Blume–Capel model on the ruby lattice, with J₁, J₂, J₃, J₄, h and D

The infinite ruby lattice has sites (−1,−1), (2,−1), (1,1), (3,1), (−1,2), (1,3), repeated with periods (5,0) and (0,5), with metric R² = x² + xy + y². Each site has a spin S = 0 or ±1, and H = Σ J SᵢSⱼ + Σ D Sᵢ² − Σ h Sᵢ, counting each pair once, with couplings labelled by symmetry class.

class | R² | example | pairs per site
1 | 3 | (2,−1) to (1,1) | 1
2 | 4 | (1,1) to (3,1) | 1
3 | 7 | (4,−1) to (1,1) | 1
4 | 9 | (−2,1) to (1,1) | 1

Bound the ground-state energy per site, E₀, for (J₁, J₂, J₃, J₄, h, D) = (−3, 2, 2, −1, 4, 3), (4, 1, 3, 3, 19, 1), (8, 6, 1, 4, 3, 9) and (4, −1, 1, 1, 11, 1).

With spatial averages M = ⟨S⟩, Q = ⟨S²⟩ and C = ⟨SᵢSⱼ⟩, the energy per site is E = J₁C₁ + J₂C₂ + J₃C₃ + J₄C₄ − hM + DQ. An inequality that holds in every state of a small cluster can be averaged over all the cluster's symmetry images. That makes it a linear constraint on these moments in any configuration, periodic or not. Below, a, b, c, … are the values on a cluster's sites, in order, and brackets give the classes of their pairs. Each step adds a constraint that the last optimum violates, and minimizes E again. The steps were picked from a wider search, with the final certificate known.

For (−3, 2, 2, −1, 4, 3), E = −4M + 3Q − 3C₁ + 2C₂ + 2C₃ − C₄. Term by term, E ≥ −12 at the moments (M, Q, C₁, C₂, C₃, C₄) = (1, 0, 1, −1, −1, 1).
On the site a (1,1), the integer N = a has ⟨N⟩ = M and ⟨N²⟩ = Q, so N(N−1) ≥ 0 gives L₁ = −M + Q ≥ 0. It was −1 at the last optimum; now linear programming gives E ≥ −9 at (1, 1, 1, −1, −1, 1).
On (4,−1), (1,1) [in class 3], (a+b)(a+b−1) ≥ 0 gives L₂ = −M + Q + C₃ ≥ 0. It was −1; now E ≥ −7 at (1, 1, 1, −1, 0, 1).
On (1,1), (3,1) [in class 2], (a+b)(a+b−1) ≥ 0 gives L₃ = −M + Q + C₂ ≥ 0. It was −1; now E ≥ −5 at (1, 1, 1, 0, 0, 1).
On the sites of L₃, −a − b + ab ≥ −1 in all 3² states, so L₄ = 1 − 2M + C₂ ≥ 0. It was −1, but (0, 1, 1, −1, −1, 1) still reaches −5.
On the equilateral triangle a (1,1), b (3,1), c (1,3) [all pairs in class 2], (a+b+c)(a+b+c−1) ≥ 0 gives L₅ = −M + Q + 2C₂ ≥ 0. It was −1; now E ≥ −9/2 at (1/2, 1/2, 1, 0, 0, 1).
On (2,−1), (1,1) [in class 1], (b−a)(b−a−1) ≥ 0 gives L₆ = Q − C₁ ≥ 0. It was −1/2; now E ≥ −13/3 at (1/3, 1, 1, −1/3, −2/3, 1).
On the sites of L₂, −a − b + ab ≥ −1 in all 3² states, so L₇ = 1 − 2M + C₃ ≥ 0. It was −1/3; now E ≥ −4 at (0, 1, 1, −1/2, −1, 1).
On (2,−1), (1,1), (3,1) [ab in class 1; bc in 2; ac in 3], (3a−2b+c)(3a−2b+c−1) ≥ 0 gives L₈ = −M + 7Q − 6C₁ − 2C₂ + 3C₃ ≥ 0. It was −1; now E ≥ −15/4 at (1/4, 1, 1, −3/8, −1/2, 1).
On the sites of L₈, −ab + ac − bc ≥ −1 in all 3³ states, so L₉ = 1 − C₁ − C₂ + C₃ ≥ 0. It was −1/8; now E ≥ −11/3 at (1/3, 1, 1, −1/3, −1/3, 1).
The certificate is E + 11/3 = (4/3)L₅ + (5/3)L₆ + (4/3)L₇ + (2/3)L₉ + (2/3)(1 − C₁) + (1 − C₄), in which no term is negative. From above, a search of periodic cells suggests S = −1 where x − y ≡ 0 mod 3; otherwise S = +1 (18-site cell). Per cell SᵢSⱼ sums to 18 over 18, −6 over 18, −6 over 18 and 18 over 18 pairs, which matches the optimum, so E₀ = −11/3.
Relative to the ordering energy (a uniformly random configuration’s energy minus this one’s), 2 + 11/3 = 17/3, the gap went 147%, 94%, 59%, 24%, 24%, 15%, 12%, 5.9%, 1.5%, 0, and dropping one constraint reopens it to 24% (L₅), 1.5% (L₆), 1.1% (L₇) or 1.5% (L₉). For general couplings the multipliers are (2J₂ + 2J₃ − h)/3 on L₅, (h + 3D − 2J₂ − 2J₃)/3 on L₆, (2h − J₂ − J₃)/3 on L₇, (J₂ + 4J₃ − 2h)/3 on L₉, (J₂ + h − 3J₁ − 2J₃ − 3D)/3 on (1 − C₁) and −J₄ on (1 − C₄). Varying h alone, the proof holds for 2 ≤ h ≤ 5.

For (4, 1, 3, 3, 19, 1), E = −19M + Q + 4C₁ + C₂ + 3C₃ + 3C₄. With L₁ to L₉, E ≥ −21 at (1, 1, −1, 1, 1, −1).
On the sites of L₆, (a+b)(a+b−1) ≥ 0 gives L₁₀ = −M + Q + C₁ ≥ 0. It was −1; now E ≥ −17 at (1, 1, 0, 1, 1, −1).
On (−2,1), (1,1) [in class 4], (a+b)(a+b−1) ≥ 0 gives L₁₁ = −M + Q + C₄ ≥ 0. It was −1; now E ≥ −14 at (1, 1, 0, 1, 1, 0).
On the sites of L₆, −a − b + ab ≥ −1 in all 3² states, so L₁₂ = 1 − 2M + C₁ ≥ 0. It was −1; now E ≥ −10 at (1, 1, 1, 1, 1, 0).
On the sites of L₁₁, −a − b + ab ≥ −1 in all 3² states, so L₁₃ = 1 − 2M + C₄ ≥ 0. It was −1; now E ≥ −19/2 at (0, 1, −1, −1/2, −1, −1).
On the rectangle a (2,−1), b (4,−1), c (1,1), d (3,1) [ac, bd in 1; ab, cd in 2; ad, bc in 3], N = a+b+c+d has ⟨N⟩ = 4M and ⟨N²⟩ = 4Q + 4C₁ + 4C₂ + 4C₃, so (N−1)(N−2) ≥ 0 gives L₁₄ = 1 − 6M + 2Q + 2C₁ + 2C₂ + 2C₃ ≥ 0. It was −2; now E ≥ −17/2 at (5/8, 5/8, 1/4, 1/4, 1/4, 1/4).
The certificate is E + 17/2 = 2L₇ + 3L₁₂ + 3L₁₃ + (1/2)L₁₄. Take S = −1 at (1,1), (8,1), (1,8); S = 0 at (−1,−1), (4,2), (2,4); otherwise S = +1, with periods (5,5), (−5,10) (18-site cell). Per cell SᵢSⱼ sums to 0 over 18, 3 over 18, 0 over 18 and 0 over 18 pairs, and the moments are (1/2, 5/6, 0, 1/6, 0, 0), so E₀ = −17/2.
Relative to the ordering energy, 2/3 + 17/2 = 55/6, the gap went 136%, 93%, 60%, 16%, 11%, 0, and dropping one constraint reopens it to 13% (L₇), 27% (L₁₂), 16% (L₁₃) or 11% (L₁₄). The simpler choice of S = 0 at (−1,−1), (1,1), (2,4), (3,6); otherwise S = +1, with periods (5,0), (−5,10) (12-site cell) has moments (2/3, 2/3, 1/3, 1/3, 1/2, 1/3), so the certificate's nonzero terms are L₇ = 1/6 and L₁₄ = 2/3, and it lies 2·(1/6) + (1/2)·(2/3) = 2/3 above the lower bound.

For (8, 6, 1, 4, 3, 9), E = −3M + 9Q + 8C₁ + 6C₂ + C₃ + 4C₄. With L₁ to L₁₄, E ≥ −13 at (−1, 0, −1, −1/2, −1, −1).
On the sites of L₆, (a+b)(a+b+1) ≥ 0 gives L₁₅ = M + Q + C₁ ≥ 0. It was −2; now E ≥ −6 at (0, 1, −1, −1/2, 0, −1).
On (−2,1), (1,1), (−1,2) [ac, bc in 1; ab in 4], (a+b+c)(a+b+c−1) ≥ 0 gives L₁₆ = −3M + 3Q + 4C₁ + 2C₄ ≥ 0. It was −3; now E ≥ −25/7 at (−3/7, 1, −4/7, −5/7, −1, −1).
On the sites of L₅, (a+b+c)(a+b+c+1) ≥ 0 gives L₁₇ = M + Q + 2C₂ ≥ 0. It was −6/7; now E ≥ −1 at (−1/12, 11/12, −1/4, −5/12, −1, −1).
On the sites of L₁₄, N = a+b+c+d has ⟨N⟩ = 4M and ⟨N²⟩ = 4Q + 4C₁ + 4C₂ + 4C₃, so N(N+1) ≥ 0 gives L₁₈ = M + Q + C₁ + C₂ + C₃ ≥ 0. It was −5/6; now E ≥ −1/4 at (0, 1, −1/4, −1/2, −1/4, −1).
On (1,−2), (−2,1), (1,1) [all pairs in class 4], (a+b+c)(a+b+c−1) ≥ 0 gives L₁₉ = −M + Q + 2C₄ ≥ 0. It was −1; now E ≥ 0 at (0, 0, 0, 0, 0, 0).
The certificate is E = (1/2)L₅ + (7/4)L₁₆ + 2L₁₇ + L₁₈ + (1/4)L₁₉. Take S = −1 at (−1,−1), (1,1), (2,4), (3,6); S = +1 at (2,−1), (3,1), (−1,4), (1,6); otherwise S = 0, with periods (5,0), (−5,10) (12-site cell). Per cell SᵢSⱼ sums to −4 over 12, −4 over 12, 0 over 12 and −4 over 12 pairs, and the moments are (0, 2/3, −1/3, −1/3, 0, −1/3), so E₀ = 0.
Relative to the ordering energy, 6, the gap went 217%, 100%, 60%, 17%, 4.2%, 0, and dropping one constraint reopens it to 2.1% (L₅), 58% (L₁₆), 22% (L₁₇), 17% (L₁₈) or 4.2% (L₁₉). The simpler choice of S = −1 where y ≡ 2, 3 mod 5; otherwise S = +1 (6-site cell) has moments (1/3, 1, −1/3, −1/3, 1, −1/3), so the certificate's nonzero terms are L₁₇ = 2/3 and L₁₈ = 5/3, and it lies 2·(2/3) + 5/3 = 3 above the lower bound.

For (4, −1, 1, 1, 11, 1), E = −11M + Q + 4C₁ − C₂ + C₃ + C₄. With L₁ to L₁₉, E ≥ −6 at (1/2, 1/2, 0, 1, 0, 0).
On a cluster of 9 sites, optimized weights (not listed), checked on all 3⁹ states, give L₂₀ = 1 − 6M + 10Q + 9C₁ − 8C₂ − 6C₃ + 3C₄ ≥ 0. It was −5; now E ≥ −133/24 at (1/3, 1, −1/3, 7/8, −1/3, −1/3).
On a (2,−1), b (4,−1), c (1,1), d (3,1), e (−1,2), f (4,2), g (1,3), k (−1,4), l (2,4), add these lines, whose means follow the arrows:
  −2(c + d + g) − 3(a + b + e + f + k + l) → −24M
  6(ac + bd + ce + df + gk + gl) → 36C₁
  −2(cd + cg + dg) − 6(ab + ek + fl) → −24C₂
  −3(ad + bc + ck + dl + eg + fg) → −18C₃
  6(ae + bf + kl) → 18C₄
Over 3⁹ states the least sum is −36, so L₂₁ = 6 − 4M + 6C₁ − 4C₂ − 3C₃ + 3C₄ ≥ 0. It was −5/6; now E ≥ −11/2 at (1/2, 1, 0, 1, 0, 0).
The certificate is E + 11/2 = (7/4)L₇ + (14/5)L₁₂ + (11/20)L₁₃ + (1/10)L₂₀ + (1/20)L₂₁. Take S = 0 at (−3,4), (3,6); S = −1 at (−1,−3), (−3,−1), (−1,−1), (1,1), (3,1), (1,3); otherwise S = +1, with periods (10,0), (0,10) (24-site cell). Per cell SᵢSⱼ sums to −4 over 24, 20 over 24, −4 over 24 and −4 over 24 pairs, and the moments are (5/12, 11/12, −1/6, 5/6, −1/6, −1/6), so E₀ = −11/2.
Relative to the ordering energy, 2/3 + 11/2 = 37/6, the gap went 8.1%, 0.68%, 0, and dropping one constraint reopens it to 5.0% (L₇), 30% (L₁₂), 8.1% (L₁₃), 8.1% (L₂₀) or 0.68% (L₂₁). In this structure (7,4) and (3,6) and their periodic copies can each change at no cost, and no two share a term, so the residual entropy is at least (1/12) ln 2 per site.

The searches whose results were kept took 1 s.